Moment hierarchy for a Kitaev–Heisenberg–Γ-type model on the square-octagon lattice, K = (−1, −1), J = 0.5, Γ = 0.2

Spins 1/2 with Pauli matrices σ = (X, Y, Z) sit on the infinite square-octagon lattice (4.8²). Its 2D cell has four sites (A1 to A4), and A3(0,−1) is A3 shifted by (0,−1) cells. Each cell's six bonds form two symmetry classes:
class 1, K₁ = −1: x-bonds A1–A2, A3–A4; y-bonds A1–A4, A2–A3 (making squares)
class 2, K₂ = −1: z-bonds A1–A3(0,−1), A2–A4(1,0) (making dimers)
H = Σ K σᵞᵢσᵞⱼ + J Σ σᵢ·σⱼ + Γ Σ (σᵅᵢσᵝⱼ + σᵝᵢσᵅⱼ) counts each bond once, with J = 0.5 and Γ = 0.2. Here γ is the bond's own axis, and α and β are the other two. Bound the ground-state energy per site, e.

Bounds and proved ranges are rounded outwards (lower ends down, upper ends up), and a tiny safety margin can shift even round values. Gaps and percentages come from the printed numbers.

Let k₁, k₂ be the means of ⟨σᵞσᵞ⟩ over each class, c₁, c₂ those of ⟨σ·σ⟩ over each class and g₁, g₂ those of ⟨σᵅσᵝ + σᵝσᵅ⟩ over each class. Then e = −k₁ − 0.5 k₂ + 0.5 c₁ + 0.25 c₂ + 0.2 g₁ + 0.1 g₂. A symmetry that permutes the bonds' axes permutes X, Y and Z with them, by a rotation that includes time reversal if the permutation is odd. One bond is diagonal in Bell states, with levels −0.5, 1.5, −0.9, −0.1. Term by term, e ≥ −(3/2) × 0.9 = −1.3500.

Any state bounds e from above. These repeat a unit along the given cell vectors, perhaps with commuting or disjoint gates on top, so that interval arithmetic can evaluate them on the infinite lattice.
optimized unit | repeated by | e ≤
four unentangled spins | (1,0) (0,1) | −0.7678
four spins with 6 commuting gates exp(−iθSᶻSᶻ), one a bond, in local axes | (1,0) (0,1) | −0.7854
one 16-site cluster | (2,0) (1,−2) | −0.7870
one 16-site and one 8-site cluster joined by five 4-site gates | (2,−2) (1,2) | −0.7879

The matrix ⟨P†Q⟩ over any list of operators is positive semidefinite in every state. A ground state averaged over symmetries keeps its energy, so entries can be equated under translations and 8 point operations, and many vanish or coincide by spin symmetries and time reversal. Optimizing over the remaining entries, or moments, is a semidefinite program, whose dual certificate is verified in interval arithmetic. The list is centred on A1, with 1 included, and reach is the sum of an operator's sites' distances from the centre, in bonds. For example, with A1, A2, A4, A3(0,−1) as sites 0 to 3, the matrix's real part includes
P \ Q | X₀ | X₁ | X₂ | iZ₀Y₃ | iZ₀Z₁
X₀ | 1 | k₁ | ⟨X₀X₂⟩ | ⟨Y₀Y₃⟩ | (1/2)g₁
X₁ | k₁ | 1 | ⟨X₁X₂⟩ | 0 | (1/2)g₁
X₂ | ⟨X₀X₂⟩ | ⟨X₁X₂⟩ | 1 | 0 | 0
iZ₀Y₃ | ⟨Y₀Y₃⟩ | 0 | 0 | 1 | ⟨Z₁Y₃⟩
iZ₀Z₁ | (1/2)g₁ | (1/2)g₁ | 0 | ⟨Z₁Y₃⟩ | 1

rung | operators added (how many) | moments | e ≥ | relative gap to −0.7879 | seconds
1 | X, Y, Z to reach 1 (12); H's own bond strings to reach 1 (15) | 23 | −0.9104 | 16% | <0.1
2 | X, Y, Z to reach 2 (27); H's own bond strings to reach 3 (45) | 262 | −0.8922 | 13% | <0.1
3 | other Pauli strings on bonds to reach 1 (12) | 367 | −0.8518 | 8.1% | <0.1
4 | products of spins two steps apart to reach 2 (72) | 1102 | −0.8304 | 5.4% | 0.6
5 | three-spin products to reach 2 (81) | 1102 | −0.8213 | 4.2% | 1
6 | X, Y, Z to reach 3 (51); H's own bond strings to reach 5 (90); other Pauli strings on bonds to reach 3 (36); three-spin products to reach 4 (270) | 5369 | −0.8075 | 2.5% | 49
Three-spin products live on connected triples.

Starting from rung 5's −0.8213, each group of operators is either dropped or extended by one shell, and the extensions' gains were used to choose rung 6:
operators | e ≥ if dropped | next reach (how many) | moments | e ≥ if extended
X, Y, Z | −0.8240 | 3 (51) | 1758 | −0.8176
H's own bond strings | −0.8269 | 5 (90) | 2406 | −0.8177
other Pauli strings on bonds | −0.8224 | 3 (36) | 1710 | −0.8176
products of spins two steps apart | −0.8291 | not run | – | –
three-spin products | −0.8304 | 3 (243) | 1710 | −0.8108
Dropping three-spin products costs most, 0.0091 or 27% of that rung's gap. Of the extensions that were run, that of three-spin products gains most, 0.0105 or 31% of that rung's gap. Adding other Pauli strings on bonds gained 0.0404 at first, but only 0.0011 of that is lost by dropping them now.

Rung 6 raises the −1.3500 found by hand to −0.8075, with a separate certificate that isn't printed. So −0.8075 ≤ e ≤ −0.7879, which is 0.0201 to 0.0397 below the unentangled state's −0.7678. Diagonalizing 16 sites with periods (2,0) (0,2) gives an uncertified −0.7932. Minimizing and maximizing a mean under rung 5 and e ≤ −0.7879 bounds it too.
symmetry-averaged mean | rung 6, uncertified | best trial state | proved range
k₁ | 0.312 | 0.499 | −0.087 to 0.624
k₂ | 0.469 | 0.012 | −0.253 to 0.995
c₁ | −0.286 | 0.044 | not run
c₂ | 0.029 | −0.927 | not run
g₁ | −0.337 | −0.286 | not run
g₂ | −0.577 | −0.160 | −1.473 to 0.078

At other values of Γ, rung 5 and a state with commuting gates, its repeating unit and angles chosen afresh for each row, give these bounds, beside some of the rung's uncertified means:
Γ | e ≥ | e ≤ | relative gap | g₁ | g₂
−0.4 | −1.0838 | −0.9812 | 10% | 0.77 | 1.20
−0.2 | −0.8374 | −0.7926 | 5.7% | 0.48 | 0.94
0 | −0.7501 | −0.7499 | 0.027% | 0.00 | 0.00
0.4 | −1.0477 | −0.8736 | 20% | −0.79 | −1.15
0.6 | −1.3339 | −1.1199 | 19% | −0.88 | −1.19
1 | −1.9370 | −1.6239 | 19% | −0.93 | −1.20